Laser alignment of 4-fluoroaniline at 2 GW/cm²

Treat 4-fluoroaniline (SMILES Nc1ccc(F)cc1) as a rigid rotor with polarizabilities 15.61, 12.87 and 7.05 Å³ along its principal axes of inertia a, b and c (B3LYP/def2-SVPD), in a linearly polarized, nonresonant laser. With no angular momentum about the polarization, a state is a function of the polarization's direction n = (x, y, z) in that frame. In GHz, with L = −i n×∇ on the unit sphere, rounded rotational constants, a coupling of 0.3163 per Å³·GW/cm² and an isotropic shift dropped,

H = 5.58 L_x² + 1.44 L_y² + 1.15 L_z² − 5.42x² − 3.68y².

Ignoring nuclear spin, bound the ground level E, the distance δ to the lowest level that is odd under n → −n, and the alignment ⟨x²⟩. All claims are about this model, not about experiment.

Bounds, including derived ones, are rounded outwards (lower ones down, upper ones up). Percentages come from the printed numbers.

Write X = x², Y = y² and Z = z², so that X + Y + Z = 1. Since ‖(iL_x − w·yz)ψ‖² ≥ 0, L_x² ≥ w(Z − Y) − w²YZ for any real w, and cyclically for the other axes. The choices w = (−0.243, 1.01, −0.77) give

5.58 L_x² ≥ −1.35594(Z − Y) − 0.32949342YZ,
1.44 L_y² ≥ 1.4544(X − Z) − 1.468944ZX,
1.15 L_z² ≥ −0.8855(Y − X) − 0.681835XY,

so H ≥ U ≈ −3.0801X − 3.2096Y − 2.8103Z − 0.3295YZ − 1.4689ZX − 0.6818XY. A quadratic on a triangle is lowest at a corner, or at a stationary point of an edge or of the inside. The corners give −3.0801, −3.2096 and −2.8103, and the stationary points −3.3248 at (0.592, 0, 0.408), −3.3214 at (0.405, 0.595, 0) and −3.3347 at (0.482, 0.289, 0.229). Hence E ≥ −3.335, where the potential alone gives −5.42.

The table shows what each square is worth, with the other w's optimized again. If the w's add to zero, U is the local energy of the exponential of a quadratic form, as in Barta's method. Slack is the distance to the best upper bound below, −3.21511235, relative to the zero-point energy 2.20.

choice | bound | slack
all three free | −3.335 | 5.4%
sum zero: (−0.243, 1.01, −0.767) | −3.335 | 5.4%
without 5.58 L_x² | −3.627 | 19%
without 1.44 L_y² | −3.706 | 22%
without 1.15 L_z² | −3.607 | 18%

Here the third free parameter gains almost nothing over Barta's form.

From above, a constant has energy −9.1/3, so E ≤ −3.033, too high by 8.3% of the zero-point energy. To converge, keep the spherical harmonics of one parity up to degree J (Ritz's upper bound), and among the rest replace the potential by −5.42. That lowers H and leaves only degree J + 2 coupled, while higher degrees lie above 1.15(J + 4)(J + 5) − 5.42.

J (even, odd) | E | odd level | δ | time
0, 1 | [−3.27, −3.03] | [−1.484, −1.397] | [1.54, 1.88] | 9 ms
2, 3 | [−3.21519, −3.21426] | [−1.47207, −1.47191] | [1.7421, 1.7433] | 10 ms
4, 5 | [−3.21511300, −3.21511235] | [−1.472059410, −1.472059351] | [1.74305, 1.74306] | 10 ms

This passes the three squares at J = 0. Without the laser δ would be 2.59, so it is now 0.67 of that. E is concave in the coefficient 5.42 of −x², with slope −⟨x²⟩. It is at least −3.194109 at 5.37 and −3.236186 at 5.47, and at most −3.215112 midway. So (−3.194109 + 3.215112)/0.05 ≤ ⟨x²⟩ ≤ (−3.215112 + 3.236186)/0.05, and the a axis of 4-fluoroaniline has 0.4200 ≤ ⟨x²⟩ ≤ 0.4215. The last Ritz state has means (0.421, 0.304, 0.275) for (X, Y, Z), uncertified.

Gaps and ratios use the printed bounds unless stated. Intermediate decimals and uncertified values are each rounded from full precision.